Frustrating spins 5/2 on a bow tie

All 5 sites have spin s = 5/2. H = Σ J Sᵢ·Sⱼ over 6 bonds:
J = 1 on 1–2, 1–3, 1–5, 4–5
J = x on 1–4, 2–3
As x rises from 0, bound the first point x* at which the ground state's total spin changes.

Bounds are rounded outwards (lower ones down, upper ones up), and the intercepts and slopes of the states' lines are rounded up. Percentages come from the printed bounds.

Write H = A + xB. For x ≤ 0, Lieb–Mattis applies to the sublattices {1,4} and {2,3,5}, of spins 2×5/2 = 5 and 3×5/2 = 15/2, so S = 5/2. Let E be the lowest energy with S = 5/2, and F that of the other 12 sectors. Certified diagonalization (<0.1 s) gives, at x = 0:
S | multiplets | energy ≥ | slope ⟨B⟩ ≤
1/2 | 45 | −23.974 | 3.297
3/2 | 84 | −26.413 | 7.268
5/2 | 111 | −28.867 | 12.244
7/2 | 120 | −27.784 | 11.103
9/2 | 115 | −26.181 | 9.783
11/2 | 100 | −23.866 | 8.443
The 7 sectors left out have energy ≥ −20.637.

Split B into solvable pieces:
  S₁·S₄ ≥ −(5/2)×(5/2 + 1) = −8.75
  S₂·S₃ ≥ −(5/2)×(5/2 + 1) = −8.75
So B ≥ −8.75 − 8.75 = −17.5. By Weyl, F ≥ −27.784 − 17.5x while E's state at x = 0 gives E ≤ −28.866 + 12.244x, so x* ≥ 1.082/29.744 ≥ 0.0363.

E and F are concave, so they lie above their chords and below their states' lines ⟨A⟩ + x⟨B⟩. The spin holds while one of E's lines is under F's chords, and has changed once one of F's lines is under E's chords. A coarse scan first finds the spin changed at x = 0.5, so start there.
x = 0.5: E ≥ −22.814 with line −28.757 + 11.889x, and F ≥ −22.843 (S = 3/2) with line −26.308 + 6.932x.
  −28.757 + 11.889x minus F's chord is −0.973 at 0 and 0.0305 at 0.5, so x* ≥ 0.5×0.973/1.0035 ≥ 0.4848.
  −26.308 + 6.932x minus E's chord is 2.559 at 0 and −0.028 at 0.5, so x* ≤ 0.5×2.559/2.587 ≤ 0.4946.
x = 0.49: E ≥ −22.9322 with line −28.7643 + 11.9024x, and F ≥ −22.9123 (S = 3/2) with line −26.3152 + 6.9449x.
  [0, 0.49] is safe: at worst, at 0.49, −22.932 < −22.913.
  −28.7643 + 11.9024x minus F's chord is −0.019824 at 0.49 and 0.0299 at 0.5, so x* ≥ 0.49 + 0.01×0.019824/0.049724 ≥ 0.4939.
  −26.3152 + 6.9449x minus E's chord is 0.020001 at 0.49 and −0.02875 at 0.5, so x* ≤ 0.49 + 0.01×0.020001/0.048751 ≤ 0.4942.

So 0.4939 ≤ x* ≤ 0.4942. The width is 0.061% of the lower end, and Weyl's bound reached 7.3% of that end. To first order in x, S = 3/2 would cross at (−26.413 + 28.867)/(12.244 − 7.268) ≈ 0.493. Classical spins start to cant near 0.500. Further diagonalization finds a ground state with S = 3/2 at x = 0.496, 0.5, 1, 1.5, 2 and 3; S = 5/2 at x = 5 and 10.